Torsional levels of 1-fluoropropane

Let φ be the F–C–C–C dihedral angle of 1-fluoropropane (SMILES CCCF). In cm⁻¹, on 2π-periodic functions,

H = −(d/dφ)F(d/dφ) + V, F = 1.85 + 0.24 cos φ + 0.15 cos 2φ,
V = 759 + 105 cos φ + 139 cos 2φ + 724 cos 3φ + 27 cos 4φ.

V was fitted to MP2/def2-TZVP energies along a relaxed scan (rms error 1 cm⁻¹), and F to the inverse reduced moment of inertia; the rounded numbers define H. Let E₀ < E₁ < … be the levels whose states are even in φ. Bound the ground level E₀ and the spacings above it, and find what they prove about the shape of 1-fluoropropane. All claims are about this model, not about experiment.

Bounds, including derived ones, the tabulated min U and any figure marked "at least" or "at most", are rounded outwards (lower ones down, upper ones up). Percentages come from the printed numbers.

Between 0° and 180°, V peaks at 0° (1754.0) and 121° (1347.8). The well at 62° has V = 0.42 and V″ = 6905.3, so its harmonic quantum is √(2·1.8791·6905.3) = 161.09 and its harmonic ground level 80.97. The well at 180° has V = 96.00 and V″ = 5633.0, so its harmonic quantum is √(2·1.7600·5633.0) = 140.81 and its harmonic ground level 166.41.

For any S(φ), Barta's inequality with exp S gives E₀ ≥ min U, where U = V − (FS′)′ − FS′². A cosine series S makes U a polynomial in cos φ, whose minimum is checked by Sturm's theorem.

S = 11 cos φ − 6 cos 2φ gives U ≈ 534.3 + 342.7 cos φ + 194.7 cos 2φ + 503.8 cos 3φ + 145.3 cos 4φ − 1.3 cos 5φ + 5.4 cos 6φ, with the minima 35.0 at 61° and 34.4 at 180°.

S = 5.292 cos φ − 3.56 cos 2φ − 3.507 cos 3φ gives a U with the minima 78.29 at 56°, 78.28 at 69° and 117 at 180°.

S = 8.238 cos φ − 5.531 cos 2φ − 2.704 cos 3φ − 0.2453 cos 4φ gives a U with the minima 78.49 at 56°, 78.49 at 69° and 78.49 at 180°.

cosines in S | best min U found | distance to the upper bound 79.926379, relative to the zero-point energy 79.5 | time
1 | 0.4 | 100% | 80 ms
2 | 34.4 | 57% | 100 ms
3 | 78.2 | 2.2% | 200 ms
4 | 78.4 | 1.9% | 200 ms
6 | 79.837 | 0.11% | 400 ms
8 | 79.9172 | 0.012% | 600 ms
12 | 79.92587 | 0.00064% | 1.3 s

Excited levels need another argument. Keep cos mφ for m ≤ M. Within the omitted waves H ≥ 1.65m², and only the first 4 of them couple back, so a finite matrix bounds every level from below. That floor passes E₁ only from m ≈ √(165.3/1.65) = 10.0. The upper ends are Ritz values, and the results after this table use M = 36. Rows that would repeat the one above are left out.

M | E₀ | E₁ | time
6 | [−128, 131] | [−89, 219] | 8 ms
12 | [38, 83] | [73, 168] | 10 ms
18 | [79.81, 79.98] | [165.21, 165.33] | 10 ms
24 | [79.92607, 79.92665] | [165.29265, 165.29283] | 20 ms
30 | [79.926378, 79.926379] | [165.292740, 165.292741] | 30 ms

In this table Barta's bound with 4 cosines is passed at M = 18. The lowest harmonic level, 80.97, is too high by at least 1.0.

With E₁ in [165.292740, 165.292741], the spacing E₁ − E₀ is 85.366 to 85.367. The same truncation works in the other sector, where the bounds are subtracted before rounding. Among sin mφ, the lowest level is at most 3×10⁻⁹ above E₀. E₀ is about 1267.9 below the lowest peak, at 121°.

Which levels belong to the well at 180°? A Ritz vector's residual, over the certified distance to the neighbouring levels, bounds the error in any probability (Davis–Kahan), here by 1×10⁻⁵. The weights from 121° to 180°, with its symmetric images, are:

level | energy | weight
E₀ | [79.926378, 79.926379] | ≤ 0.001
E₁ | [165.292740, 165.292741] | ≥ 0.999

So E₁ is the first of these levels to lie mostly in that range, and it is below the well's rim, 1347.8. That conformer of 1-fluoropropane is 85.366 to 85.367 cm⁻¹ above the ground level. Against the well at 62°, the minima alone would say 95.58, and the harmonic levels 85.44.

Gaps and ratios use the printed bounds unless stated. Intermediate decimals and uncertified values are each rounded from full precision, but the harmonic levels and the differences between wells use the printed ones.